Resonant atoms and molecules on the three-leg ladder at filling 2

Each site of the infinite three-leg ladder (A sites on the middle leg, B sites on the outer two) holds any number of atoms a and molecules b, with n = n_a + 2n_b. An A site (1/3 of all) has 2 middle bonds and 2 rung bonds, and a B site has 2 outer bonds and 1 rung bond.
H = −Σ_middle K_ij − 2 Σ_outer K_ij − Σ_rung K_ij + Σ u_i, with K_ij = a_i†a_j + ½b_i†b_j + h.c. and u = 30n(n − 1) + 30n_b − (15/2)(b†a² + h.c.).
Bound e, the lowest energy per site at mean density ⟨n⟩ = 2.

Bounds and percentage ranges are rounded outwards (lower ends down, upper ends up), and the tail's coefficients down. Gaps and other percentages come from the printed numbers.

Anderson's bound writes H as a sum of overlapping cluster Hamiltonians h, each at least its lowest level. A chemical potential handles the density: replacing u by v = u − 70n shifts e by −140. Each h conserves N = Σ n, so small N can be diagonalized (levels at or near the minimum are rounded down, to certified floors). For the tail of large N, h is bounded by a sum of one-site floors, since ±K_ij ≤ n_i + n_j, and b†a² + h.c. ≤ 4n_b + ¼n_a(n_a − 1) gives u ≥ −(225/8)n + (225/8)n².
A middle bond has h = −K₁₂ + ¼(v₁ + v₂). For N = 0…4 the lowest levels are 0, −18.5, −35.268, −40.285, −42.3508. For whole n the floor is 7.03125n² − 25.532n ≥ 10n − 43.315 on each end, so h ≥ 10N − 86.63, which is at least −36.63 from N = 5 on.
An outer bond has h = −2K₁₂ + 0.4(v₁ + v₂). For N = 0…4 the lowest levels are 0, −30, −56.662, −65.289, −68.3327. For whole n the floor is 11.25n² − 41.25n ≥ 10n − 57.5 on each end, so h ≥ 10N − 115, which is at least −65 from N = 5 on.
A rung bond, from A to B, has h = −K₁₂ + ¼v₁ + 0.2v₂. For N = 0…4 the lowest levels are 0, −17.766, −31.803, −36.495, −38.2535. For whole n the floor is 7.03125n² − 25.532n ≥ 8n − 38.939 on A and 5.625n² − 20.625n ≥ 8n − 35.25 on B, so h ≥ 8N − 74.189, which is at least −34.189 from N = 5 on.
So e ≥ 140 + 1/3 × (−42.3508) + 2/3 × (−68.3327) + 2/3 × (−38.2535) ≥ 54.825.

For the star of bonds around an A site, let h be 0.81u − 68.9n at the centre, plus the mean of 0.1u − 8.1n − K over its 2 middle neighbours, plus the mean of 0.04u − 3.2n − 0.98K over its 2 rung neighbours. For N = 0…13 the lowest levels are 0, −68.915, −92.019, −96.161, −100.208, −101.938, −103.562, −104.915, −106.069, −106.667, −107.0775, −106.582, −105.842, −104.508, and none is below −102.918 from there to N = 17. For whole n the floor is 22.781n² − 93.662n ≥ 3n − 102.2 on the centre, 1.40625n² − 5.95625n ≥ 3n − 14.2125 on each of 2 tips and 0.5625n² − 2.6525n ≥ 3n − 14.2 on each of 2 tips, so h ≥ 3N − 159.025, which is at least −105.025 from N = 18 on.
For the star of bonds around a B site, let h be 0.82u − 69.1n at the centre, plus the mean of 0.16u − 13.1n − 2K over its 2 outer neighbours, plus 0.045u − 3.4n − 0.51K for its rung neighbour. For N = 0…12 the lowest levels are 0, −69.136, −92.012, −98.902, −105.43, −108.903, −111.382, −113.254, −114.1216, −112.602, −110.491, −107.602, −103.264. For whole n the floor is 23.0625n² − 94.6725n ≥ 4.5n − 106.095 on the centre, 2.25n² − 9.8n ≥ 4.5n − 22.65 on each of 2 tips and 1.2656n² − 5.1757n ≥ 4.5n − 18.4532 on one tip, so h ≥ 4.5N − 169.85, which is at least −111.35 from N = 13 on.
The stars add up to H with u replaced by u − 83.8n, so e ≥ 167.6 + 1/3 × (−107.0775) + 2/3 × (−114.1216) ≥ 55.826.

Trial states bound e from above. The best Gutzwiller product of one-site states that was found has n = 2 on B, and n = 2 on A. On-site energy 56.629 and hopping 0 give e ≤ 56.629. Products of clusters of 2 sites, holding 1/2 of the middle bonds and 1/2 of the outer bonds, give 56.374. A pair gas starts from n = 2 everywhere, each site in its lowest state, with energy 56.629. Exciting a bond to the normalized first-order correction to its two sites costs Δ = 59.08, with matrix element τ = 3.181, 6.361 and 3.181 on middle, outer and rung bonds. Let ψ be the square root of a distribution that excites disjoint bonds with weight y² each, y = 0.053, 0.1 and 0.052. As ψ ≥ 0 and no off-diagonal element of H is positive, other hops can be dropped, and a bond that is excited with probability w adds at most w(Δ − 2τ/y). The monomer–dimer recursion gives w ≥ 0.002756, 0.009659 and 0.002623. With 1/3, 2/3 and 2/3 bonds per site that adds at most −0.605, so e ≤ 56.024. Matrix-product states of bond dimension 2, 4, 8 and 12 give 56.478, 56.195, 56.010 and 56.009.

In the table, a cluster's bonds first have equal weights within a class, each with its share of its ends. Then each u, n and bond gets its own weight. The chemical potential is optimized for every entry. Sectors up to the listed N (lower for a row's smaller clusters) are certified one by one, on symmetric states, which hold the lowest level by Perron–Frobenius. Gaps from the reweighted bounds to 56.009 are relative to T = 1.23, the size of the hopping energy in the matrix-product state.
clusters | sites | N ≤ | states in the largest sector | e ≥ (equal) | e ≥ (reweighted) | gap | seconds
bonds | 2, 2, 2 | 18 | 385 | 54.826 | 54.836 | 95% | 0.7
pairs of adjacent bonds of one class | 3, 3, 3 | 9 | 228 | 55.379 | 55.516 | 40% | 0.5
4-rings | 4 | 12 | 3414 | 55.449 | 55.449 | 46% | 0.5
stars | 5, 4 | 18 | 97298 | 55.648 | 55.826 | 15% | 110

Once averaged over the lattice's symmetries, a state has the same ⟨n⟩, ⟨u⟩ and ⟨K⟩ throughout each class, and reweighting exploits that. The optimum of the equally weighted stars has these uncertified averages:
part | averages | its best share of the class's u or K
α: 1 A site of degree 4 | ⟨n⟩ = 2.00, ⟨u⟩ = 57.61 | 0.81
β: 2 A sites of degree 1 | ⟨n⟩ = 2.00, ⟨u⟩ = 56.90 | 0.10
γ: 2 B sites of degree 1 | ⟨n⟩ = 2.00, ⟨u⟩ = 57.06 | 0.02
2 middle bonds α–β | ⟨K⟩ = 0.54 | 1.00
2 rung bonds α–γ | ⟨K⟩ = 0.69 | 0.49
δ: 1 B site of degree 3 | ⟨n⟩ = 2.00, ⟨u⟩ = 58.34 | 0.82
ε: 2 B sites of degree 1 | ⟨n⟩ = 2.00, ⟨u⟩ = 57.52 | 0.16
ζ: 1 A site of degree 1 | ⟨n⟩ = 2.00, ⟨u⟩ = 56.84 | 0.09
2 outer bonds δ–ε | ⟨K⟩ = 1.06 | 1.00
1 rung bond δ–ζ | ⟨K⟩ = 0.49 | 0.51
After reweighting, ⟨u⟩ = 57.27 on A sites, ⟨u⟩ = 57.78 on B sites, ⟨K⟩ = 0.53 on middle bonds, ⟨K⟩ = 0.59 on rung bonds and ⟨K⟩ = 0.91 on outer bonds. Leaving the weights of n, of u or of the bonds unoptimized gives 55.686, 55.653 or 55.818. With all weights free, also making equivalent sites agree on every P(n) up to n = 5 gives 55.831. Thus 55.831 ≤ e ≤ 56.009, and the Gutzwiller bound is too high by 50% to 65% of T.

With the hopping scaled by s, using reweighted pairs of adjacent bonds of one class:
s | e ≥ | Gutzwiller e ≤
1/4 | 56.565 | 56.629
1/2 | 56.367 | 56.629
3/4 | 56.020 | 56.629
5/4 | 54.849 | 56.629
3/2 | 54.022 | 56.560
2 | 51.921 | 55.375
As e is concave in s, the true hopping energy at s = 1 is at least (54.022 − 56.009)/0.5 = −3.974 and at most (56.009 − 56.565)/0.75 < −0.741.